Ground-state bootstrap of three coupled Kerr oscillators with two-photon driving

Bosonic modes a, b and c have, with no cut-off on the number of quanta,
  H = a†²a² + 2a†a + 2b†²b² + b†b + 2c†²c² − 2c†c + 2(c†² + c²) − (a†b + b†a) − (b†c + c†b).
Bound its lowest eigenvalue E₀ on both sides.

Bounds, including derived ones, are rounded outwards (lower ones down, upper ones up). Widths and growth factors come from the printed numbers.

Means are taken in a ground state, averaged over (a, b, c) → (−a, −b, −c) and complex conjugation, so they are real. The equations of motion are
  [a, H] = 2a†a² + 2a − b
  [b, H] = 4b†b² − a + b − c
  [c, H] = 4c†c² − b + 4c† − 2c
Stationarity, ⟨[O, H]⟩ = 0, gives
  O = a²: 4⟨a†a³⟩ + 6⟨a²⟩ − 2⟨ab⟩ = 0
  O = a†b: −2⟨a†b†a²⟩ + 4⟨b†²ab⟩ − ⟨a†a⟩ − ⟨b†a⟩ − ⟨c†a⟩ + ⟨b†b⟩ = 0
  O = ab: 2⟨a†a²b⟩ + 4⟨b†ab²⟩ − ⟨a²⟩ + 3⟨ab⟩ − ⟨ac⟩ − ⟨b²⟩ = 0
  O = b²: 8⟨b†b³⟩ − 2⟨ab⟩ + 6⟨b²⟩ − 2⟨bc⟩ = 0
  O = c²: 8⟨c†c³⟩ − 2⟨bc⟩ + 8⟨c†c⟩ + 4 = 0
No operator lowers the ground energy, so ⟨O†[H, O]⟩ ≥ 0:
  O = a: −2⟨a†²a²⟩ − 2⟨a†a⟩ + ⟨b†a⟩ ≥ 0
  O = a†: 2⟨a†²a²⟩ + 6⟨a†a⟩ − ⟨b†a⟩ + 2 ≥ 0
  O = b: −4⟨b†²b²⟩ + ⟨b†a⟩ − ⟨b†b⟩ + ⟨c†b⟩ ≥ 0
  O = b†: 4⟨b†²b²⟩ − ⟨b†a⟩ + 9⟨b†b⟩ − ⟨c†b⟩ + 1 ≥ 0
  O = a†a: ⟨b†a⟩ ≥ 0
  O = a†b: 2⟨a†²b†a²b⟩ − 4⟨a†b†²ab²⟩ + ⟨a†b†a²⟩ + 5⟨a†b†ab⟩ + ⟨a†c†ab⟩ − ⟨b†²ab⟩ − 4⟨b†²b²⟩ + ⟨b†a⟩ + ⟨b†b⟩ + ⟨c†b⟩ ≥ 0

By themselves, squares O†O with O above degree 2 add nothing, since their leading terms can't cancel. They count in the rows that impose both ⟨O†O⟩ ≥ 0 and ⟨O†[H, O]⟩ ≥ 0. The table has the least and greatest ⟨H⟩ that the constraints allow, for all O up to a degree, from exactly checked semidefinite duals. The width between them is relative to 0.443, the best upper bound's gain over the best coherent state, whose energy is about −5.554.

constraints | free moments | lower | upper | width | seconds
squares only | 78 | −6.235 | none | — | 0.2
both, degree 2 | 144 | −6.230 | −2.221 | 9.0 | 0.9
both, degree 3 | 502 | −6.030 | −5.922 | 0.24 | 71

A trial state with 18 oscillator states a mode gives E₀ ≤ −5.997. With constraints left out at degree 3, each bound's distance from the opposite end of the best interval, [−6.030, −5.997], grows by the factor in brackets:

restriction | lower | upper
O above degree 2 only annihilates | −6.125 (×3.9) | −5.219 (×7.5)
O above degree 2 has at most one creation operator | −6.062 (×2.0) | −5.863 (×1.5)
no O above degree 2 mixes modes | −6.155 (×4.8) | −5.358 (×6.2)
⟨O†[H, O]⟩ ≥ 0 only to degree 2, stationarity kept | −6.047 (×1.5) | −5.893 (×1.3)
⟨O†O⟩ only to degree 2 | −6.122 (×3.8) | −5.025 (×9.3)

With ⟨H⟩ at most the trial state's energy, the constraints bound other means, beside uncertified values.

mean of | certified at degree 3 | an optimum with squares only
a†a | [0.102, 0.132] | 0.10
b†b | [0.52, 0.64] | 0.58
c†c | [1.744, 1.792] | 1.82
a†²a² | [0.00335, 0.00394] | 0.0021
a†² + a² | [−0.113, −0.101] | −0.089
a†b + b†a | [0.45, 0.57] | 0.48
a†b† + ab | [−0.346, −0.313] | −0.28
a†b†ab | [0.0353, 0.0413] | 0.027

The best coherent state, rounded to a = 0.3i, b = 0.6i and c = 1.3i, gives E₀ ≤ −5.540. The ratio ⟨a†²a²⟩/⟨a†a⟩² is in [0.19, 0.38], so the number distribution is narrower than Poisson's. The covariance of a†a and b†b is negative, in [−0.050, −0.011].